The ground-state spin of Mn₈ as a pair of butterflies linked at the bodies

All 8 sites are Mn²⁺ (s = 5/2). H = Σ J Sᵢ·Sⱼ over 12 bonds (model values, cm⁻¹):
J = 6 on 1–2, 1–3, 1–4, 2–3, 2–4, 5–6, 5–7, 5–8, 6–7, 6–8
J = 1 on 1–5, 2–6
Without diagonalizing, which total spin from 0 to 20 has the least energy E(S)? M is the total Sᶻ.

Bounds are rounded outwards (lower ones down, upper ones up). Differences and the percentage come from the printed bounds.

Lieb–Mattis fails on the loop 1–2–3–1, with its 3 antiferromagnetic bonds. A best collinear state turns 3, 4, 5, 6 down and frustrates 1–2, 5–6, for an energy −387.5 + 2×75 = −237.5 and |M| = 0.

S(A) sums the spins on the sites A, and a ⊗ b → c gives the sizes of two spins and of their sum. In a coupled state Sᵢ acts as gᵢS(A) (projection theorem), with g = 1 at first. Joining A to B adds the energy K times the product S(A)·S(B), where K = Σ J gᵢgⱼ over the bonds between them:
  Align S(1,2) to 5: g = 1/2, inner bonds 6×6.25 = 37.5.
  Align S(3,4) to 5: g = 1/2.
  Align S(5,6) to 5: g = 1/2, inner bonds 6×6.25 = 37.5.
  Align S(7,8) to 5: g = 1/2.
  S(5,6) with S(7,8), 5 ⊗ 5 → 0: product (0 − 30 − 30)/2 = −30, K = 4×6×(1/2)×(1/2) = 6, energy −180.
  S(1,2) with S(3,4), 5 ⊗ 5 → 0: product (0 − 30 − 30)/2 = −30, K = 4×6×(1/2)×(1/2) = 6, energy −180.
So min E ≤ 2×37.5 − 2×180 = −285, with S = 0. A matrix-product state certifies E(0) ≤ −290.29. Any sector with a lower bound above that is out.

Split H − 27.7M into solvable pieces, whose minima add up to a lower bound. M′ is a piece's own M:
  S₁·S₅ is least at 5/2 ⊗ 5/2 → 0: −8.75; likewise S₂·S₆
  1.7 S₁·S(3,4) − 7.5M′ is least at 5/2 ⊗ 5 → 7/2: 1.7×(−11.5) − 7.5×(7/2) = −45.8; likewise S₂·S(3,4), S₅·S(7,8) and S₆·S(7,8)
  1.5 S(1,2,3)² − 7.5M′ is least at spin 3/2: 1.5×3.75 − 7.5×(3/2) = −5.625; likewise S(1,2,4)², S(5,6,7)² and S(5,6,8)²
  1.3 S(1,2)·S(3,4) − 5.2M′ is least at 5 ⊗ 5 → 3: 1.3×(−24) − 5.2×3 = −46.8; likewise S(5,6)·S(7,8)
Bonds in several pieces get their full J: 2×3 = 6 on 1–2; 3 + 1.7 + 1.3 = 6 on 1–3 (and bonds equivalent by symmetry). The pieces' fields total 3×7.5 + 5.2 = 27.7 on every site. Subtract the squares' s(s+1) terms, 157.5. The sum is −2×8.75 − 4×45.8 − 4×5.625 − 2×46.8 − 157.5 = −474.3, so at M = S, E(S) ≥ −474.3 + 27.7S. That reaches −290.29 at S ≈ 6.64, and excludes S ≥ 7.

A moment bound minimizes ⟨H⟩ requiring only ⟨O†O⟩ ≥ 0 for spin polynomials O of a given degree (at degree 3, scalars and vectors on connected sites), and that S² acts as S(S+1) in the moments used. Optimality adds two facts about a sector's lowest state: ⟨[H, Sᵢ·Sⱼ×Sₖ]⟩ = 0, and ⟨[O, [H, O]]⟩ ≥ 0 for O = Σ c Sᵢ·Sⱼ. Certified bounds on E(S) (costs are for S = 0), with a dash where one wasn't run:
S | multiplets | degree 1 (7 moments, <0.1 s) ≥ | degree 2 (67, <0.1 s) ≥ | + optimality (67, 0.1 s) ≥ | + degree 3 (258, 0.8 s) ≥ | trial ≤
0 | 2666 | −332.51 | −290.96 | −290.80 | −290.34 | −290.29
1 | 7700 | −329.51 | −287.93 | −287.79 | −286.98 | −286.72
2 | 11,900 | −323.51 | −281.66 | – | – | –
3 | 14,875 | −314.51 | −272.18 | – | – | –
4 | 16,429 | −302.51 | −259.51 | – | – | –
5 | 16,576 | −287.51 | −243.67 | – | – | –
6 | 15,520 | −269.51 | – | – | – | –
The spins not listed are already excluded.

Degree 1 removes S = 5 and 6; degree 2 removes S = 1 to 4. E(0) is enclosed to 0.05 cm⁻¹ (0.017% of 290.29). So the ground state has S = 0, as the collinear state suggests. The lowest level of another spin lies between −286.98 + 290.29 = 3.31 and −286.72 + 290.34 = 3.62 cm⁻¹ higher.

Uncertified, symmetrized ⟨Sᵢ·Sⱼ⟩ at S = 0 in the last relaxation (trial state in brackets), for one bond of each symmetry class: 6.09 (6.10) on 1–2, −7.38 (−7.39) on 1–3, −4.48 (−4.46) on 1–5.